Certifying the spin gap of an acyclic C₁₂H₁₄ non-Kekulé diradical in the Pariser–Parr–Pople model

The molecule is C₁₂H₁₄, with the SMILES [CH2]C(=C)C(=C)C=C(C=C)C([CH2])=C. Its 12 carbons, numbered in that order, have one π orbital each, and the 11 bonds are 1–2–3, 4–5, 6–7–8–9, 10–11, 2–4, 4–6, 7–10 and 10–12. The Hamiltonian is H = −t Σ hᵢⱼ + U Σ nᵢ↑nᵢ↓ + Σ Vᵢⱼ(nᵢ − 1)(nⱼ − 1), where hᵢⱼ = Σσ (c†ᵢσ cⱼσ + h.c.) hops along a bond. Here t = 2.4 eV and U = 11.13 eV. The geometry is idealized as flat, with bonds of 1.4 Å and 120° angles; 1–2–4–5, 2–4–6–7, 4–6–7–10, 6–7–8–9 and 6–7–10–11 are trans. The last sum has each pair of atoms once. At r Å apart, Vᵢⱼ is the Mataga–Nishimoto form U/(1 + Ur/14.4) rounded to 0.01 eV, which at the shortest distances gives 5.35 eV at 1.40 Å, 3.87 eV at 2.425 Å and 3.52 eV at 2.80 Å.

For 12 π electrons in this finite lattice model, E(S) is the lowest energy with total spin S. Which spin lies lowest, and by how much?

Bounds are rounded outwards (lower ones down, upper ones up). Gaps and ratios come from the rounded numbers.

The Hückel levels are ±5.281, ±4.494, ±2.933, ±2.400, ±0.953 and 0 (twice) eV, so 12 free electrons leave an open shell, with two in the two orbitals at 0 eV. That level is spanned by |1⟩ − |3⟩ and |11⟩ − |12⟩, which share no atom. Atoms 1, 3, 4, 7, 9, 11 and 12 form one sublattice, against five in the other, so Ovchinnikov's rule suggests S = 1. The table has the first four of the seven possible spins.

S | multiplets | free electrons | E(S) ≤ (Lanczos vector)
0 | 226,512 | −32.12 | −19.2746
1 | 382,239 | −32.12 | −19.2968
2 | 196,625 | −30.22 | −18.1799
3 | 44,044 | −25.42 | −15.3033

The trial states suggest Δ = E(0) − E(1) ≈ 0.0222 eV, but a positive lower bound on Δ needs a lower bound on E(0) above −19.2968 eV. We minimize ⟨H⟩ over moments for which ⟨A†B⟩ is a positive semidefinite matrix, and verify the dual solution in interval arithmetic. The sector enters as ⟨A†Z⟩ = 0 for Z = Σnᵢ − 12 and the total Sᶻ − S and S⁺, which annihilate a multiplet's top state. Moments are averaged over particle–hole conjugation. Rung 0 draws A and B from 1, cᵢσ, nᵢ, nᵢ↑nᵢ↓, cᵢ↑cᵢ↓ and the spins Sᵢ, and each later rung adds a family, all together with adjoints, spin-rotated images and i ↔ j.

rung | added | moments | seconds | E(0) ≥ | E(1) ≥ | Δ ≥ | Δ ≤
0 | – | 311 and 552 | 0.5 | −32.1231 | −32.1231 | −12.8263 | 12.8485
1 | nᵢ↓cᵢ↑ on the 12 atoms | 408 and 750 | 0.6 | −22.7049 | −22.2906 | −3.4081 | 3.0160
2 | c†ᵢσ cⱼσ′ and cᵢσ cⱼσ′ on the 11 bonds | 806 and 1725 | 5.3 | −20.7688 | −20.5244 | −1.4720 | 1.2498
3 | Sᶻᵢcⱼ↑ + S⁻ᵢcⱼ↓ on the 11 bonds | 1108 and 2329 | 10 | −19.9927 | −19.8747 | −0.6959 | 0.6001
4 | nᵢcⱼ↑ on the 11 bonds | 1574 and 3275 | 26 | −19.8937 | −19.7907 | −0.5969 | 0.5161

No rung proves Δ > 0: the last leaves 0.6191 eV between the bounds on E(0), which is 28 times the expected gap. The differences of each rung's two lower bounds, −0.4143, −0.2444, −0.1180 and −0.1030 eV from rung 1 on, are only estimates, and rungs 1, 2, 3 and 4 have the sign opposite to the trial states'.

Fixing Sᶻ = 0 alone could never prove this order, since the triplet has such a component too. At rung 2 the bound with no condition on the spin is −20.7861 eV, against −20.7688 eV for S = 0.

Some uncertified moments at rung 4, beside the trial states', are:

moment | S = 0, optimum | S = 0, trial | S = 1, optimum | S = 1, trial
⟨Sᶻ₁⟩ | 0.000 | 0.000 | 0.257 | 0.301
⟨Sᶻ₂⟩ | 0.000 | 0.000 | −0.063 | −0.089
⟨Sᶻ₃⟩ | 0.000 | 0.000 | 0.257 | 0.300
⟨Sᶻ₄⟩ | 0.000 | 0.000 | 0.017 | 0.042
⟨Sᶻ₅⟩ | 0.000 | 0.000 | 0.017 | −0.076
⟨Sᶻ₆⟩ | 0.000 | 0.000 | −0.006 | −0.057
⟨Sᶻ₇⟩ | 0.000 | 0.000 | 0.035 | 0.050
⟨Sᶻ₈⟩ | 0.000 | 0.000 | −0.010 | −0.020
⟨h₁₂⟩ | 1.150 | 1.168 | 1.153 | 1.165
⟨h₂₃⟩ | 1.151 | 1.173 | 1.156 | 1.170
⟨h₂₄⟩ | 0.727 | 0.616 | 0.707 | 0.632
⟨h₄₅⟩ | 1.344 | 1.460 | 1.328 | 1.439
⟨h₄₆⟩ | 0.907 | 0.792 | 0.924 | 0.806
⟨h₆₇⟩ | 1.263 | 1.353 | 1.248 | 1.340
⟨h₇₈⟩ | 0.838 | 0.760 | 0.851 | 0.759
⟨h₇,₁₀⟩ | 0.777 | 0.655 | 0.759 | 0.670
electrons per orbital at −2.400 | 1.849 | 1.837 | 1.841 | 1.834
electrons per orbital at −0.953 | 1.675 | 1.712 | 1.642 | 1.696
electrons per orbital at 0.000 | 1.000 | 1.000 | 1.000 | 1.000
electrons per orbital at 0.953 | 0.325 | 0.288 | 0.358 | 0.304

For the plain Hubbard model on the same graph, in units of t, the first rungs give these lower bounds on Δ.

model | E(1) ≤ | E(0) ≤ | difference | rung 1 | rung 2 | rung 3
Hubbard, U = 1t | −10.888 | −10.886 | 0.002 | −0.315 | −0.241 | −0.093
Hubbard, U = 2t | −8.884 | −8.878 | 0.006 | −0.660 | −0.513 | −0.200
Hubbard, U = 4t | −6.126 | −6.112 | 0.014 | −1.093 | −0.815 | −0.331